Rydberg blockade on a 31-site patch of the honeycomb lattice, at detuning Δ = 0.5

31 atoms sit on a triangular grid of spacing 1 (dots are empty):
   1   2   .   3   4   .   .
 5   .   6   7   .   8   9
  10  11   .  12  13   .  14
15   .  16  17   .  18  19
  20  21   .  22  23   .   .
 .   .  24  25   .  26   .
   .  27   .  28  29   .   .
 .   .  30  31   .   .   .
A radius of 2.3 blockades 132 pairs. No such pair may be doubly excited. In units of half the Rabi frequency, H = −Σ σˣᵢ − Δk on the allowed configurations, where k counts excited atoms and Δ = 0.5. Bound the lowest energy E₀.

Bounds, including those on Hψ/ψ, ⟨k⟩ and the cliques' levels, are rounded outwards (lower ones down, upper ones up). Widths come from the printed bounds.

Keeping the blockade only inside the cliques {1,2,5,6}, {3,4,7,8,12,13}, {9,14,18,19}, {10,11,15,16,20,21}, {17}, {22,23,25,26,28,29}, {24,27,30,31} enlarges the space, which can only lower the energy. Each clique is then a superatom whose drive grows as √size, with lowest level −(0.5 + √(0.25 + 4×6))/2 > −2.713, −(0.5 + √(0.25 + 4×4))/2 > −2.266 and −(0.5 + √(0.25 + 4×1))/2 > −1.281, so E₀ ≥ −3×2.713 − 3×2.266 − 1.281 = −16.218.

Off-diagonal elements are ≤ 0, so E₀ ≥ min Hψ/ψ for any ψ > 0 (Barta). The N(k) configurations with k excitations leave at most F(k) atoms free to be excited. Take ψ = 0.53ᵏ. Then Hψ/ψ (last column) is lowest for an excited set that leaves the most free:
k | N | such a set | its free atoms | F | −k/0.53 − 0.5k − 0.53F ≥
0 | 1 | {} | {1…31} | 31 | −16.43
1 | 31 | {1} | {3,4,7,8,9,12…31} | 25 | −15.64
2 | 333 | {1,15} | {3,4,7,8,9,12,13,14,17,18,19,22…31} | 21 | −15.91
3 | 1542 | {1,3,9} | {15,16,17,20…31} | 15 | −15.12
4 | 3117 | {1,3,9,15} | {17,22…31} | 11 | −15.38
5 | 2604 | {1,3,9,15,17} | {26…31} | 6 | −15.12
6 | 769 | {1,3,9,15,17,26} | {27,30,31} | 3 | −15.92
7 | 52 | {1,3,9,15,17,26,27} | {} | 0 | −16.71
So this ψ gives E₀ ≥ −16.71. From above, ψ = 0.45ᵏ weights the rows by N×0.2025ᵏ ≈ 1, 6.28, 13.7, 12.8, 5.24, 0.887, 0.0530, 0.000726. The unrounded weights give ⟨k⟩ ≥ 2.448, so E₀ ≤ −(0.5 + 2/0.45)⟨k⟩ ≤ −12.10.

Now let ψ be any function of k. Barta gives E₀ ≥ −15.39 if every ratio r(k) = ψ(k+1)/ψ(k) has F(k)r(k) ≤ 15.39 − 0.5k − k/r(k−1). Rounding each down:
  r(0) = 15.39/31 → 0.49645
  r(1) = (15.39 − 0.5 − 1/0.49645)/25 → 0.51502
  r(2) = (15.39 − 1 − 2/0.51502)/21 → 0.50031
  r(3) = (15.39 − 1.5 − 3/0.50031)/15 → 0.52624
  r(4) = (15.39 − 2 − 4/0.52624)/11 → 0.52626
  r(5) = (15.39 − 2.5 − 5/0.52626)/6 → 0.56483
  r(6) = (15.39 − 3 − 6/0.56483)/3 → 0.58911
and finally 15.39 − 3.5 − 7/0.58911 ≈ 0.0077 ≥ 0. This is a tridiagonal eigenproblem with squared off-diagonals (k+1)F(k) = 31, 50, 63, 60, 55, 36, 21. Rayleigh's upper bound replaces F(k) by its mean (k+1)N(k+1)/N(k), giving 31, 2²×333/31 ≈ 43.0, 3²×1542/333 ≈ 41.7, 4²×3117/1542 ≈ 32.3, 5²×2604/3117 ≈ 20.9, 6²×769/2604 ≈ 10.6, 7²×52/769 ≈ 3.31.

Or each excited atom brings its own factor:
atoms | neighbours | factor | true occupation ≈
1, 14, 30 | 1: {2,5,6,10,11} | 0.57 | 0.24
4, 15, 29 | 4: {3,7,8,9,12,13} | 0.63 | 0.18
5, 9, 31 | 5: {1,2,6,10,11,15} | 0.57 | 0.11
2, 19, 27 | 2: {1,3,5,6,7,10,11} | 0.57 | 0.09
3, 20, 26 | 3: {2,4,6,7,8,12,13} | 0.63 | 0.15
8, 10, 28 | 8: {3,4,7,9,12,13,14,18,19} | 0.26 | 0.03
6, 18, 24 | 6: {1,2,3,5,7,10,11,12,16,17} | 0.42 | 0.03
7, 21, 23 | 7: {2,3,4,6,8,11,12,13,16,17} | 0.46 | 0.06
11, 13, 25 | 11: {1,2,5,6,7,10,12,15,16,17,20,21} | 0.22 | 0.01
12, 16, 22 | 12: {3,4,6,7,8,11,13,16,17,18,22,23} | 0.36 | 0.04
17 | 17: {6,7,11,12,13,16,18,21…25} | 0.75 | 0.14
Of the 8449 configurations, none is worse than the first of these three:
  {11,13,25} excited, none free: −1.5 − 3/0.22 ≥ −15.137
  {6,13,15,25} excited, none free: −2 − 1/0.42 − 2/0.22 − 1/0.63 ≥ −15.060
  {3,11,18,25} excited, none free: −2 − 1/0.63 − 2/0.22 − 1/0.42 ≥ −15.060
So E₀ ≥ −15.137, against −16.71 with one factor.

Barta's and Rayleigh's bounds, each optimized separately, with parameters counted after symmetry and widths relative to the 9.1534 that driving provably gains below −3.5:
  ψ(k), from the two tridiagonal eigenvalues (7 parameters): [−15.3899, −12.1642], 35%
  a factor per excited atom (11 parameters): [−14.8392, −12.5802], 25%
  × a function of k (17 parameters, 0.3 s): [−13.9857, −12.5999], 15%
  × a factor per free atom (27 parameters, 0.2 s): [−12.9602, −12.6486], 3.4%
  × pair factors at distance 2 in the blockade graph (77 parameters, 3 s): [−12.8081, −12.6510], 1.7%
  eigenvector (all 8449 configurations): [−12.6535, −12.6534]

Eigenvectors also give E₀ ≥ −11.9437 at Δ = 0.25 and −13.4343 at 0.75. By concavity in Δ, the ground state's ⟨k⟩ lies between 4(12.6534 − 11.9437) = 2.8388 and 4(13.4343 − 12.6534) = 3.1236.